Lower bounds from spin-reflection positivity for a 4×4 torus in the attractive Hubbard model

The 16 sites have one orbital each, and the 32 bonds are 1–2–3–4, 5–6–7–8, 9–10–11–12, 13–14–15–16, 1–4, 1–5, 1–13, 2–6, 2–14, 3–7, 3–15, 4–8, 4–16, 5–8, 5–9, 6–10, 7–11, 8–12, 9–12, 9–13, 10–14, 11–15, 12–16 and 13–16. The Hamiltonian is H = −t Σ hᵢⱼ + U Σ nᵢ↑nᵢ↓, where hᵢⱼ = Σσ (c†ᵢσ cⱼσ + h.c.) hops along a bond. Here t = 1 and U = −6, so energies are in units of t.

E(N) is the lowest energy of this finite lattice model with N electrons. We certify E(4) and its even neighbours.

Bounds are rounded outwards (lower ones down, upper ones up), unless marked ≈. Differences and percentages come from the printed numbers.

Every multiplet of 4 electrons has a state with two of each spin. Its amplitudes form a 120×120 matrix W, indexed by the up and down occupations a and b. H acts as L(W) = TW + WT + D∘W, where T is the one-body operator for two spinless fermions, ∘ multiplies entries and D(a, b) = −6a·b. So D is minus a Gram matrix.

Replacing a Hermitian W by |W| can't raise that term and changes no other, so some lowest state has W₀ ⪰ 0 (Lieb). If W ≻ 0 and L(W) ⪰ eW, then E(4) tr(W₀W) = tr(W₀L(W)) ≥ e tr(W₀W). This matrix form of Barta's bound needs only 120×120 factorizations for 14,400 amplitudes. The one-electron levels are ±4, ±2 (four times) and 0 (six times). W = 1 has L(W) = 2T − 12, so the lowest two give e ≈ 2×(−6.000) − 12 = −24.000. The best determinant found gives −15.16413 and a converged Lanczos vector −17.11965. Errors below are measured from the latter, as shares of the correlation energy between the two, 1.95552.

The matrix exp(−βT) is a number-projected BCS state, and multiplying its entries by exp(−gD), a Gutzwiller factor, keeps it positive. With tr W² = 1 and δ = 10⁻⁷ added to the diagonal, the largest e and the Rayleigh quotient bracket E(4) (a dash is below −100):

β | g = 0 | g = 0.05 | g = 0.1 | g = 0.2 | g = 0.3
0.15 | [−20.1, −15.3] | [−20.8, −14.7] | [−21.5, −14.1] | [−22.5, −13.2] | [−23.1, −12.7]
0.3 | [−24.8, −16.63] | [−18.9, −16.27] | [−19.7, −15.6] | [−21.1, −14.3] | [−22.2, −13.3]
0.4 | [−47, −16.76] | [−17.96, −16.76] | [−18.8, −16.30] | [−20.4, −14.8] | [−21.7, −13.7]
0.7 | [–, −16.12] | [−28, −16.88] | [−17.57, −17.041] | [−19.0, −16.0] | [−20.5, −14.5]
1.5 | [–, −14.9] | [−39, −16.0] | [−25.3, −16.74] | [−19.9, −16.63] | [−19.5, −15.2]
3 | [–, −14.6] | [−50, −15.7] | [−31, −16.53] | [−21.2, −16.65] | [−19.4, −15.3]

The best lower bound here, at β = 0.7 and g = 0.1, errs by 23%, and the best upper bound, at the same point, by 4.0%. Lanczos vectors grown from W = 1 needn't be positive, so δ is tuned for their lower bounds.

steps | least eigenvalue of W | δ | E(4) ≥ | error | E(4) ≤ | error
4 | 0.002 | 0.03 | −18.04 | 47% | −16.848 | 14%
8 | 0.008 | 0.003 | −17.48 | 18% | −17.1155 | 0.21%
12 | 0.009 | 3×10⁻⁴ | −17.1290 | 0.48% | −17.11964 | 0.00051%

After 28 Lanczos steps, W's eigenvalues begin 0.395, 0.395, 0.395, 0.395 and 0.155. With δ = 10⁻⁷ it proves −17.11966 ≤ E(4) ≤ −17.11965, in 0.04 s. Other sectors go the same way.

N | size of W | free electrons | E(N) ≥ | E(N) ≤ | E(N) − E(N − 2)
2 | 16 | −8.000 | −9.1479 | −9.1478 | –
4 | 120 | −12.000 | −17.1197 | −17.1196 | [−7.9719, −7.9717]
6 | 560 | −16.000 | −24.7747 | −24.7746 | [−7.6551, −7.6549]

So at N = 4 the next pair costs 0.3166 to 0.3170 more than the last, against 0.000 for free electrons.